Magnetization steps of spins 1/2 on a ring of 10 with third-neighbour bonds

All 10 sites have spin s = 1/2. H = Σ J Sᵢ·Sⱼ over 20 bonds:
J = 4 on 1–2, 1–10, 2–3, 3–4, 4–5, 5–6, 6–7, 7–8, 8–9, 9–10
J = 3 on 1–4, 1–8, 2–5, 2–9, 3–6, 3–10, 4–7, 5–8, 6–9, 7–10
Bound the lowest energy E(S) of each total spin. With M the total Sᶻ, which M are provably the ground state's in H − hM?

Bounds on E(S) are rounded outwards (lower ones down, upper ones up). Gaps, steps and percentages come from the printed numbers.

The polarized state has E(5) = 10×1 + 10×0.75 = 17.5. A magnon Σ uᵢS⁻ᵢ lowers this by ε if εuᵢ = Σⱼ J sⱼ(uᵢ − uⱼ). Here Σⱼ J sⱼ is 7 on every site, which leads to ε(ε − 14)(ε² − (21/2)ε + 109/4)²(ε² − (35/2)ε + 305/4)² = 0. The largest ε is 14. Magnons are bosons whose hard cores and SᶻSᶻ repulsion (J > 0) only raise the energy, so E(5 − k) ≥ 17.5 − 14k, and ε is the saturation field. A mode with this ε has u = 1 on {1,3,5,7,9} and −1 on {2,4,6,8,10}.

For S = 1, split H − 2M into solvable pieces and their symmetry images, whose minima add up to a lower bound. S(A) sums the spins on the sites A, and a ⊗ b → c gives the sizes of two spins and of their sum. M′ is a piece's own M:
  1.25 S₁·S(2,4,8,10) is least at 1/2 ⊗ 2 → 3/2: 1.25×(−1.5) = −1.875 [10 images]
  0.5 S(1,3)·S(2,4) − 0.5M′ is least at 1 ⊗ 1 → 0: 0.5×(−2) − 0.5×0 = −1 [10 images]
Bonds in several pieces get their full J: 2×1.25 + 3×0.5 = 4 on 1–2; 2×1.25 + 0.5 = 3 on 1–4 (and bonds equivalent by symmetry). The pieces' fields total 4×0.5 = 2 on every site. The sum is −10×1.875 − 10×1 = −28.75, so at M = S, E(S) ≥ −28.75 + 2S.

A moment bound minimizes ⟨H⟩ requiring only ⟨O†O⟩ ≥ 0 for spin polynomials O of a given degree (at degree 3, scalars and vectors on connected sites), and that S² acts as S(S+1) in the moments used. From degree 2 it also uses two facts about a sector's lowest state: ⟨[H, Sᵢ·Sⱼ×Sₖ]⟩ = 0, and ⟨[O, [H, O]]⟩ ≥ 0 for O = Σ c Sᵢ·Sⱼ. At S = 1 the sizes are 5 (<0.1 s), 51 (<0.1 s) and 232 (0.4 s) moments. Certified bounds on E(S), with the pieces retuned for each S:
S | multiplets | magnons ≥ | pieces ≥ | degree 1 ≥ | degree 2 ≥ | degree 3 ≥ | trial ≤
4 | 9 | 3.500 | 3.500 | −24.501 | 3.499 | 3.499 | 3.500
3 | 35 | −10.500 | −10.500 | −35.701 | −8.137 | −8.096 | −8.095
2 | 75 | −24.500 | −20.417 | −44.101 | −16.930 | −16.874 | −16.847
1 | 90 | −38.500 | −26.750 | −49.701 | −22.806 | −22.773 | −22.761
0 | 42 | −52.500 | −27.500 | −52.501 | −25.740 | −25.714 | −25.713

Relative to the spectrum's width, about 17.5 + 25.713 = 43.213, the worst gaps to the trial energies are 62% for magnons (at S = 0), 9.2% for pieces (at S = 1), 65% for degree 1 (at S = 4), 0.19% for degree 2 (at S = 2) and 0.062% for degree 3 (at S = 2).

M = S is lowest wherever its trial energy − hS is below the lower bound − hS′ of every other spin S′. That proves these steps below saturation:
  M = 0 between h = 0 and −22.773 + 25.713 = 2.94
  M = 1 between h = −22.761 + 25.714 = 2.953 and −16.874 + 22.761 = 5.887
  M = 2 between h = −16.847 + 22.773 = 5.926 and −8.096 + 16.847 = 8.751
  M = 3 between h = −8.095 + 16.874 = 8.779 and 3.5 + 8.095 = 11.595
  M = 4 between h = 3.5 + 8.096 = 11.596 and 17.5 − 3.5 = 14
The widest of these, at M = 0, spans 21% of the saturation field. The graph is bipartite, so Lieb–Mattis gives S = 0 at h = 0 without any numerics.